The second gap of the optical superlattice 6 cos 4x − 5 cos 6x

An atom on the infinite line has H = −d²/dx² + V with V = 6 cos 4x − 5 cos 6x, of period π, in recoil units. Bound the gap between bands 2 and 3.

Bounds are rounded outwards (lower ones down, upper ones up). Percentages, and bounds on the gap for this V, come from the printed numbers.

V is even, so by Floquet theory gap n lies between the levels aₙ and bₙ that grow out of cos nx and sin nx. Here they are a₂ and b₂, of period π. Subdividing the period proves V ≥ v = −8.93, against −11 from the amplitudes alone.

a₂ is the second level among 1, cos 2x, cos 4x, …, where
V × 1 = 6 cos 4x − 5 cos 6x
V cos 2x = 3 cos 2x − 2.5 cos 4x + 3 cos 6x − 2.5 cos 8x
V cos 4x = 3 − 2.5 cos 2x + 3 cos 8x − 2.5 cos 10x
Twice the mean of f(H − E)g, for f and g up to cos 4x, is the matrix

  [−2E, 0, 6]
  [0, 7 − E, −2.5]
  [6, −2.5, 16 − E]

At E = 6.5 its pivots in Gaussian elimination (exact in sign) are −13.0, 0.500 and −0.231. As two are negative, min–max gives a₂ < 6.5. On the omitted waves H − E ≥ q² + v − E, where q ≥ 6 is the wave number. So the Schur complement is at least the matrix minus Σ uuᵀ/(q² + v − E), with u each wave's column of couplings. For the lower bound take E = 6.14:

omitted | u | denominator
cos 6x | (−5, 3, 0) | 36 − 8.93 − 6.14 = 20.93
cos 8x | (0, −2.5, 3) | 64 − 8.93 − 6.14 = 48.93
cos 10x | (0, 0, −2.5) | 100 − 8.93 − 6.14 = 84.93

The entries that change are
(1, 1): −12.28 − 25/20.93 ≈ −13.47446
(1, 2): 0 + 15/20.93 ≈ 0.71667
(2, 2): 0.86 − 9/20.93 − 6.25/48.93 ≈ 0.30226
(2, 3): −2.5 + 7.5/48.93 ≈ −2.34672
(3, 3): 9.86 − 9/48.93 − 6.25/84.93 ≈ 9.60247

The pivots become −13.5, 0.340 and 0.196. As only one is negative, a₂ ≥ 6.14.

b₂ is the lowest level among sin 2x, sin 4x, sin 6x, …, where
V sin 2x = −3 sin 2x + 2.5 sin 4x + 3 sin 6x − 2.5 sin 8x
V sin 4x = 2.5 sin 2x + 3 sin 8x − 2.5 sin 10x
V sin 6x = 3 sin 2x + 3 sin 10x − 2.5 sin 12x
Up to sin 6x the matrix is

  [1 − E, 2.5, 3]
  [2.5, 16 − E, 0]
  [3, 0, 36 − E]

At E = 0.35 its pivots are 0.650, 6.03 and −0.258. As one is negative, b₂ < 0.35. For the lower bound take E = 0.18:

omitted | u | denominator
sin 8x | (−2.5, 3, 0) | 64 − 8.93 − 0.18 = 54.89
sin 10x | (0, −2.5, 3) | 100 − 8.93 − 0.18 = 90.89
sin 12x | (0, 0, −2.5) | 144 − 8.93 − 0.18 = 134.89

The entries that change are
(1, 1): 0.82 − 6.25/54.89 ≈ 0.7061
(1, 2): 2.5 + 7.5/54.89 ≈ 2.6366
(2, 2): 15.82 − 9/54.89 − 6.25/90.89 ≈ 15.5873
(2, 3): 0 + 7.5/90.89 ≈ 0.0825
(3, 3): 35.82 − 9/90.89 − 6.25/134.89 ≈ 35.6746

The pivots become 0.706, 5.74 and 1.40. As none is negative, b₂ ≥ 0.18.

So 5.79 ≤ a₂ − b₂ ≤ 6.32. With other numbers of waves in each sector:

waves | b₂ | a₂ | uncertainty/gap | time
2 | [0.10, 0.60] | [5.4, 7.1] | 37% | 2 ms
3 | [0.18, 0.35] | [6.14, 6.50] | 8.8% | 2 ms
4 | [0.2113, 0.2127] | [6.218, 6.299] | 1.4% | 3 ms
5 | [0.21139, 0.21235] | [6.2296, 6.2356] | 0.12% | 3 ms
6 | [0.211445, 0.211525] | [6.23018, 6.23090] | 0.013% | 2 ms
7 | [0.21144938, 0.21144963] | [6.230225, 6.230249] | 0.00040% | 2 ms

The gap therefore lies in [6.01877537, 6.01879962]. Against a₂ ≈ 6.2302, the upper bound from three waves, 6.4912, is 0.2610 too high and the lower one, 6.1450, is 0.0852 too low. Using the smallest denominator throughout would leave it 0.1942 too low. Aronszajn's projection of V − v on the same waves leaves it 0.0529 too low.

Perturbatively, a₂ − b₂ is about twice the amplitude for scattering from wave number −2 to 2. Keeping only forward steps:
−2 → 2: 3
Twice that is about 6.00, which is 0.997 times the true value.

Changing one amplitude:

amplitude of cos 6x | a₂ − b₂
5 | [6.01, 6.02]
0 | [5.94, 5.95]
−2.5 | [5.96, 5.97]
−5 | [6.01, 6.02]
−10 | [6.21, 6.22]
−15 | [6.46, 6.47]